Choosing moments to bound the energy of an acyclic C₉H₁₁ anion in the Hubbard model

The neutral parent is C₉H₁₁, with the SMILES [CH2]C=C(C=C)C=CC=C. Its nine carbons, numbered in that order, have one π orbital each, and the eight bonds are 1–2–3–4–5, 6–7–8–9 and 3–6. The Hamiltonian is H = −t Σ hᵢⱼ + U Σ nᵢ↑nᵢ↓, where hᵢⱼ = Σσ (c†ᵢσ cⱼσ + h.c.) hops along a bond. Here t = 1 and U = 3, so energies are in units of t.

E₀ is the lowest energy of this finite lattice model with 10 π electrons. Which of nine families of constraints raise a lower bound on it most cheaply?

Bounds are rounded outwards (lower ones down, upper ones up), and in the table of candidates, shares between 1.5% and 2% are rounded down. Unless stated otherwise, gaps and percentages come from the printed numbers.

The Hückel levels are ±2.0421, ±1.5202, ±1, ±0.7203 and 0, so 10 free electrons close a shell below a gap of 0.7203, at a total of −10.57. With the interaction, the best determinant found, which breaks spin symmetry with |n↑ − n↓| up to 0.73, gives E₀ ≤ −2.5502, and a Lanczos vector of spin 0 over 15,876 determinants gives E₀ ≤ −3.6943. Their difference, 1.1441, serves as the correlation energy.

A ground state makes the matrix ⟨A†B⟩ positive semidefinite for A, B in any list of operators, and has ⟨A†(Σnᵢ − 10)⟩ = 0, so the least ⟨H⟩ under these conditions is a lower bound. The first list has 1, cᵢσ, nᵢ, nᵢ↑nᵢ↓, cᵢ↑cᵢ↓, the spins Sᵢ and their adjoints. Averaging over spin rotations and the symmetry (1↔5, 2↔4) leaves 180 unknown moments, and the bound is −7.5652. No state has the optimal moments found. They make atom 8 empty, single and double with probabilities p₀ = 0.0000, p₁ = 0.9997 and p₂ = 0.0003, for which Cauchy–Schwarz limits √(⟨h₇₈⟩² + ⟨h₈₉⟩²) to √(8p₁)(√p₀ + √p₂) = 0.05, yet they have √(1.051² + 1.663²) = 1.97.

At atom 3 the equations of motion are
  [c₃↑, H] = −c₂↑ − c₄↑ − c₆↑ + 3n₃↓c₃↑,
  [n₃↓c₃↑, H] = 3n₃↓c₃↑ − (n₃↓c₂↑ − S⁻₃c₂↓ + c†₂↓c₃↑c₃↓) − (n₃↓c₄↑ − S⁻₃c₄↓ + c†₄↓c₃↑c₃↓) − (n₃↓c₆↑ − S⁻₃c₆↓ + c†₆↓c₃↑c₃↓).
They suggest some of these nine candidates, each taken together with adjoints, spin-rotated images and i ↔ j:
- Hubbard operators: nᵢ↓cᵢ↑ on the 9 atoms
- singlet pairs: cᵢ↑cⱼ↓ − cᵢ↓cⱼ↑ on the 8 bonds
- triplet pairs: cᵢ↑cⱼ↑ on the 8 bonds
- spin-dressed electrons: Sᶻᵢcⱼ↑ + S⁻ᵢcⱼ↓ on the 8 bonds
- charge-dressed electrons: nᵢcⱼ↑ on the 8 bonds
- spin-3/2 operators: S⁺ᵢcⱼ↓ on the 8 bonds
- spin twists: Sᵢ×Sⱼ on the 8 bonds
- distant spin dressings: Sᶻᵢcₖ↑ + S⁻ᵢcₖ↓ on the 8 pairs i, k two bonds apart
- two-site density matrices: ρ ⪰ 0 on the 8 bonds

Each round tries every candidate left. The table gives the share of the remaining gap that it closes, and in brackets the moments that it adds. Of those that close at least 2% and a third of the round's largest share, the best per added moment is kept. A row ends when its family is kept. Nothing tried in round 6 reaches 2%, so we stop there. Figures for sets whose bounds aren't printed use unrounded values.

candidate | round 1 | round 2 | round 3 | round 4 | round 5 | round 6
Hubbard operators | 84% (70) | 72% (52)
singlet pairs | 41% (64) | 25% (52) | 0% (52) | 1% (52) | 3% (52) | 1% (46)
triplet pairs | 0% (18) | <0.1% (18) | 0% (18) | 0% (18) | 0% (18) | 0% (12)
spin-dressed electrons | 0% (151) | 48% (133) | 54% (201)
charge-dressed electrons | 50% (151) | 21% (133) | 17% (201) | 17% (298) | 27% (374)
spin-3/2 operators | 0% (99) | 4% (87) | 0% (87) | 6% (47) | 0.1% (37) | 0% (37)
spin twists | 0% (18) | 16% (18) | 1.8% (18) | 0.3% (18) | <0.1% (18) | 0.1% (18)
distant spin dressings | 0% (142) | 8% (142) | 33% (187) | 32% (285)
two-site density matrices | 50% (18)

round | added | moments | largest block | seconds for the kept set | E₀ ≥ | gap/correlation energy
1 | two-site density matrices | 198 | 14 | 0.2 | −5.6143 | 168%
2 | Hubbard operators | 250 | 14 | 0.2 | −4.2233 | 46%
3 | spin-dressed electrons | 451 | 26 | 0.3 | −3.9387 | 21%
4 | distant spin dressings | 736 | 37 | 1.1 | −3.8615 | 15%
5 | charge-dressed electrons | 1110 | 49 | 2.8 | −3.8171 | 11%

The spin-dressed electrons work together with the two-site density matrices: they raise the bound by under 0.001 in round 1, but by 0.919 in round 2. Once the two-site density matrices are in, the gain from charge-dressed electrons falls from 1.939 to 0.396. Leaving one family out of the final set multiplies its gap by 1.01 (two-site density matrices), 5.0 (Hubbard operators), 2.4 (spin-dressed electrons), 1.66 (distant spin dressings) and 1.36 (charge-dressed electrons).

Here are some uncertified moments of the optima found, beside the symmetry-averaged trial state's. Some spin correlations are left out.

moment | round 1 | round 2 | round 5 | trial state
⟨n₁⟩ | 1.158 | 1.077 | 1.097 | 1.108
⟨n₂⟩ | 1.107 | 1.082 | 1.082 | 1.077
⟨n₃⟩ | 1.098 | 1.187 | 1.184 | 1.206
⟨n₆⟩ | 1.104 | 1.137 | 1.123 | 1.103
⟨n₇⟩ | 1.077 | 1.163 | 1.156 | 1.162
⟨n₈⟩ | 1.053 | 1.109 | 1.082 | 1.066
⟨n₉⟩ | 1.137 | 1.086 | 1.097 | 1.091
⟨n₁↑n₁↓⟩ | 0.214 | 0.139 | 0.166 | 0.180
⟨n₂↑n₂↓⟩ | 0.181 | 0.183 | 0.189 | 0.189
⟨n₃↑n₃↓⟩ | 0.121 | 0.269 | 0.278 | 0.301
⟨n₆↑n₆↓⟩ | 0.142 | 0.197 | 0.217 | 0.216
⟨n₇↑n₇↓⟩ | 0.135 | 0.238 | 0.240 | 0.251
⟨n₈↑n₈↓⟩ | 0.133 | 0.213 | 0.189 | 0.182
⟨n₉↑n₉↓⟩ | 0.181 | 0.139 | 0.165 | 0.166
⟨h₁₂⟩ | 1.386 | 1.396 | 1.402 | 1.442
⟨h₂₃⟩ | 1.174 | 0.964 | 0.912 | 0.869
⟨h₃₆⟩ | 1.042 | 0.993 | 1.022 | 1.041
⟨h₆₇⟩ | 1.226 | 1.153 | 1.213 | 1.258
⟨h₇₈⟩ | 1.394 | 1.127 | 1.000 | 0.920
⟨h₈₉⟩ | 1.345 | 1.332 | 1.352 | 1.414
⟨S₁·S₂⟩ | – | – | −0.425 | −0.440
⟨S₂·S₃⟩ | – | – | −0.136 | −0.117
⟨S₃·S₆⟩ | – | – | −0.178 | −0.170
⟨S₆·S₇⟩ | – | – | −0.273 | −0.288
⟨S₇·S₈⟩ | – | – | −0.182 | −0.153
⟨S₈·S₉⟩ | – | – | −0.396 | −0.432

With the multipliers checked in interval arithmetic, the families kept give −3.8171 ≤ E₀ ≤ −3.6943. For other values of U, here is the bracket with the first list and Hubbard operators, and the share of it that one more family closes.

U | 1 | 2 | 4 | 8 | 16
E₀ ≤ | −7.948 | −5.675 | −1.947 | 3.688 | 12.767
E₀ ≥ | −8.077 | −6.062 | −2.776 | 2.453 | 11.316
singlet pairs | 0% | 0% | 0% | 0% | 0%
triplet pairs | 0% | 0% | 0% | 0% | 0%
spin-dressed electrons | 61% | 60% | 58% | 59% | 61%
charge-dressed electrons | 36% | 30% | 27% | 32% | 46%
spin-3/2 operators | 0% | 0% | 0% | 0% | 0%
spin twists | 0% | 0% | 0% | 0% | 0%
distant spin dressings | 47% | 41% | 34% | 33% | 30%
two-site density matrices | 6% | 12% | 22% | 43% | 67%